Anticommutation bounds for the Kitaev model in a field on a 12-site fragment of the honeycomb lattice

With Pauli matrices X, Y, Z on 12 sites, H is the sum of
−XᵢXⱼ on i–j = 1–3, 4–5, 6–9
−3YᵢYⱼ on i–j = 5–6, 7–10, 8–9, 11–12
−2ZᵢZⱼ on i–j = 2–4, 3–5, 6–7, 9–11, 10–12
−Zᵢ on every site
Bound its lowest eigenvalue E₀.

Bounds, including those on the stars' eigenvalues, are rounded outwards (lower ones down, upper ones up). Percentages come from the printed bounds.

The 24 terms alone give E₀ ≥ −15×1 − 4×3 − 5×2 = −37. If strings P anticommute in pairs, (Σ cP)² = Σ c². Split H into such groups, and add up their minima:
  −X₁X₃ − Z₁ ≥ −√2
  −X₄X₅ − 3Y₅Y₆ − 2Z₃Z₅ ≥ −√14
  −X₆X₉ − 3Y₈Y₉ − 2Z₉Z₁₁ ≥ −√14
  −3Y₇Y₁₀ − 2Z₆Z₇ ≥ −√13
  −3Y₁₁Y₁₂ − 2Z₁₀Z₁₂ ≥ −√13
  the 12 terms left, one by one, ≥ −13
So E₀ ≥ −√2 − 2×√14 − 2×√13 − 2 − 11×1 ≥ −29.109.

Halving some terms between two groups does better:
  −0.5X₁X₃ − Z₁ ≥ −√1.25
  −0.5X₁X₃ − Z₃ ≥ −√1.25
  −0.5X₄X₅ − 1.5Y₅Y₆ − 2Z₃Z₅ ≥ −√6.5
  −0.5X₄X₅ − 2Z₂Z₄ ≥ −√4.25
  −0.5X₆X₉ − 1.5Y₅Y₆ − 2Z₆Z₇ ≥ −√6.5
  −0.5X₆X₉ − 1.5Y₈Y₉ − 2Z₉Z₁₁ ≥ −√6.5
  −1.5Y₇Y₁₀ − 2Z₁₀Z₁₂ ≥ −2.5
  −1.5Y₇Y₁₀ − Z₁₀ ≥ −√3.25
  −1.5Y₈Y₉ − Z₉ ≥ −√3.25
  −1.5Y₁₁Y₁₂ − Z₁₁ ≥ −√3.25
  −1.5Y₁₁Y₁₂ − Z₁₂ ≥ −√3.25
  the 6 terms left, one by one, ≥ −6
So E₀ ≥ −2×√1.25 − 3×√6.5 − √4.25 − 2.5 − 4×√3.25 − 6×1 ≥ −27.658.

Or split H into stars, each with the field on a site and half of each of its bonds. Their lowest eigenvalues are at least −1.119 for {1}, −2 for {2}, −2.062 for {3,4}, −2.55 for {5,6,9}, −2.501 for {7,10,11,12} and −1.803 for {8}, so E₀ ≥ −26.7.

From above, take a stabilizer state with Z₁ = Z₂ = Z₃ = Z₄ = Z₅ = Z₆ = Z₇ = Z₈ = Z₉ = Z₁₀ = Z₁₁ = Z₁₂ = +1. Then Z₂Z₄ = Z₂·Z₄ = +1, Z₃Z₅ = Z₃·Z₅ = +1, Z₆Z₇ = Z₆·Z₇ = +1, Z₉Z₁₁ = Z₉·Z₁₁ = +1 and Z₁₀Z₁₂ = Z₁₀·Z₁₂ = +1. The other 7 terms average 0, as each anticommutes with one of these (X₁X₃ with Z₁, X₄X₅ with Z₄, X₆X₉ with Z₆, Y₅Y₆ with Z₅, Y₇Y₁₀ with Z₇, Y₈Y₉ with Z₈, Y₁₁Y₁₂ with Z₁₁). So E₀ ≤ −5×2 − 12×1 = −22.

A Lanczos vector on 4096 states certifies E₀ ≤ −25.55125. Relative to that upper bound, the groups are 8.2% off, the stars 4.5% and the stabilizer state 14%. A moment bound minimizes ⟨H⟩ requiring only ⟨O†O⟩ ≥ 0, for O in the span of 1 and:
  the 36 single Paulis (104 moments after symmetry): E₀ ≥ −28.969, 13% off
  the 24 terms, knowing only which anticommute (Lovász): E₀ ≥ −26.408, 3.4% off
  the terms, with their true products (256 moments): E₀ ≥ −25.841, 1.1% off
  + all strings on a site or bond (786 moments, 0.3 s): E₀ ≥ −25.567, 0.062% off
  + products of touching terms (976 moments, 0.7 s): E₀ ≥ −25.5526, 0.0053% off

Uncertified means of each type of term:
term | Lovász | last relaxation | a ground state
XX | 0.261 | 0.184 | 0.184
YY | 0.596 | 0.525 | 0.525
ZZ | 0.833 | 0.808 | 0.808
Z | 0.845 | 0.885 | 0.885